An acceptor in a cubic valence band under uniaxial strain

The Luttinger parameters are γ₁ = 1, γ₂ = 0.05 and γ₃ = 0.3. With spin-3/2 matrices J, in effective atomic units, H = 0.5625p² − 0.05Σ_a p_a²J_a² − 0.3Σ_(a<b) p_ap_b(J_aJ_b + J_bJ_a) − 0.25J_z² − 1/r. Enclose E, the lowest level with F_z = L_z + J_z ≡ 3/2 mod 4 and even parity, in the 3D continuum.

Bounds, including intermediate ones, are rounded outwards (lower ones down, upper ones up). Gaps and percentages come from the printed numbers.

The bands' inverse masses are 0.9 and 1.1 along [001], and 0.4 and 1.6 along [111]. At p = 0 the states J_z = 3/2, 1/2, −1/2, −3/2 have energies −0.5625, −0.0625, −0.0625 and −0.5625, so the lowest edge is E₀ = −0.5625. The kinetic energy is ½p·Gp for a 12×12 matrix G, whose symmetric choice has eigenvalues 0.08902 (×4), 1.011 (×4), 1.8 (×2) and 2 (×2). The momenta commute, so −0.48iε_abc J_c + 0.33iε_abc J_c³ can be added to G_ab for free, which makes them 0.3957 (×4), 0.4080 (×4), 1.90125 (×2) and 2.49125 (×2).

The kinetic energy is at least 0.1975p², and the sector's lowest Coulomb level has n = 1, so E ≥ −1/(2·0.395·1²) − 0.5625 ≥ −1.8284. From above, the trial function e^(−λr) with nℓ, m, spin = 1s, 0, 3/2 has ⟨H⟩ = 0.5λ² − λ − 0.5625, and λ = 1 gives E ≤ −1.0625.

To prove E ≥ ε, show that H − ε has no negative eigenvalue. For a share t of the kinetic energy, write H − ε = [t(p² + λ²)/2 − 1/r] + W. The bracket is diagonal in the Sturmians, which are Coulomb functions with the common exponent λ and ⟨1/r⟩ = 1. Its entries are tλn − 1, with n = radial nodes + ℓ + 1, so only the first few are negative. W is a sum of squares ‖Xψ‖². Projecting each Xψ on a few Sturmians can only lower it, and leaves a finite matrix (Bazley–Fox).

Take t = 0.39, λ = 1.95 and ε = −1.304, so that W = ½p·(G − 0.39)p + diag(0.0000125, 0.5000125, 0.5000125, 0.0000125). Drop the last term, which is positive. Let c₁ to c₈ be ψ's coefficients on (nℓ, m, spin) = (1s, 0, 3/2), (2s, 0, 3/2), (3s, 0, 3/2), (3d, 2, −1/2), (3d, 1, 1/2), (3d, 0, 3/2), (3d, −1, −3/2), (3d, −2, −1/2). The bracket is nonnegative on all others, and on these it gives
  −0.2395c₁² + 0.521c₂² + 1.2815c₃² + 1.2815c₄² + 1.2815c₅² + 1.2815c₆² + 1.2815c₇² + 1.2815c₈².
Projected on n ≤ 2, the term in p·(G − t)p adds
  0.4461(c₁ − (√3/3)c₃ + (70√3/183)c₄ − (40√3/61)c₅ + (10√6/183)c₆ − (50√3/183)c₈)²
  + 0.1564(c₄ − 0.004598c₅ + 1.290c₆ + 0.8941c₈)²
  + 0.1406(c₅ + 1.243c₆ − 1.501c₇ − 1.701c₈)²
  + 0.06064(c₆ − 0.5475c₇ − 0.4504c₈)²
  + 0.04332(c₇ + 1.162c₈)²
  + 0.03737(c₈)².
The sum has the diagonal 0.207, 0.521, 1.43, 1.63, 2.00, 1.83, 1.66, 2.02. Eliminating c₈ down to c₁ gives the pivots 2.02, 1.57, 1.77, 1.97, 1.54, 1.37, 0.521, 0.010. With no negative pivots, E ≥ −1.304.

Now every square is projected on n ≤ N + 1 and ℓ ≤ max ℓ + 1. The upper bound is Rayleigh–Ritz's on n ≤ N, with its own λ, and both are checked in interval arithmetic.
N | max ℓ | functions | λ | t | lower | upper | gap/binding | seconds, given λ
1 | 0 | 1 | 1.9 | 0.39 | −1.31 | −1.062 | 0.42 | 0.2
2 | 1 | 2 | 1.8 | 0.39 | −1.230 | −1.062 | 0.28 | 0.2
3 | 2 | 8 | 1.8 | 0.38 | −1.186 | −1.146 | 0.067 | 0.2
5 | 4 | 29 | 1.8 | 0.37 | −1.1683 | −1.1567 | 0.019 | 0.2
7 | 5 | 59 | 1.8 | 0.37 | −1.1631 | −1.1582 | 0.0082 | 0.2
10 | 6 | 156 | 1.8 | 0.36 | −1.1608 | −1.15894 | 0.0031 | 0.3
14 | 7 | 268 | 1.8 | 0.36 | −1.15977 | −1.15904 | 0.0012 | 0.6
20 | 8 | 640 | 1.8 | 0.36 | −1.15934 | −1.15908 | 4.4e-4 | 3
The binding energy obeys 0.59658 ≤ E₀ − E ≤ 0.59684, and relative gaps use its lower end. The earlier lower bounds fall short of the best upper one by 112% (G's least eigenvalue) and 24% (the worked projection).

Keeping only the lowest angular momenta, at N = 14 and the same λ, with t searched afresh:
max ℓ | its weight in ψ at N = 20 (uncertified) | lower | upper
0 | 0.9457 | −1.254 | −1.062
2 | 0.0526 | −1.1619 | −1.1548
4 | 0.0016 | −1.15994 | −1.15868

The best Ritz function's moments (uncertified), with the first trial's in brackets, are ⟨1/r⟩ ≈ 1.25 (1.00), ⟨r⟩ ≈ 1.24 (1.50), ⟨p²⟩ ≈ 1.78 (1.00), ⟨J_z⟩ ≈ 1.43 (1.50) and ⟨J_z²⟩ ≈ 2.15 (2.25).

Other levels, bounded the same way:
sector | level | lower | upper | level − E ≥ | ≤
F_z ≡ 1/2 mod 4, even | 1 | −0.7813 | −0.7794 | 0.3777 | 0.3800
F_z ≡ 3/2 mod 4, odd | 1 | −0.70947 | −0.70946 | 0.44961 | 0.44988
F_z ≡ 1/2 mod 4, odd | 1 | −0.70167 | −0.70166 | 0.45741 | 0.45768

Varying the coefficient of J_z²:
coefficient of J_z² | E₀ | binding at least | at most
0 | 0 | 0.63280 | 0.63318
−0.125 | −9/32 | 0.61167 | 0.61204
−0.25 | −0.5625 | 0.59658 | 0.59684
−0.5 | −1.125 | 0.57640 | 0.57675
−1 | −2.25 | 0.55459 | 0.55492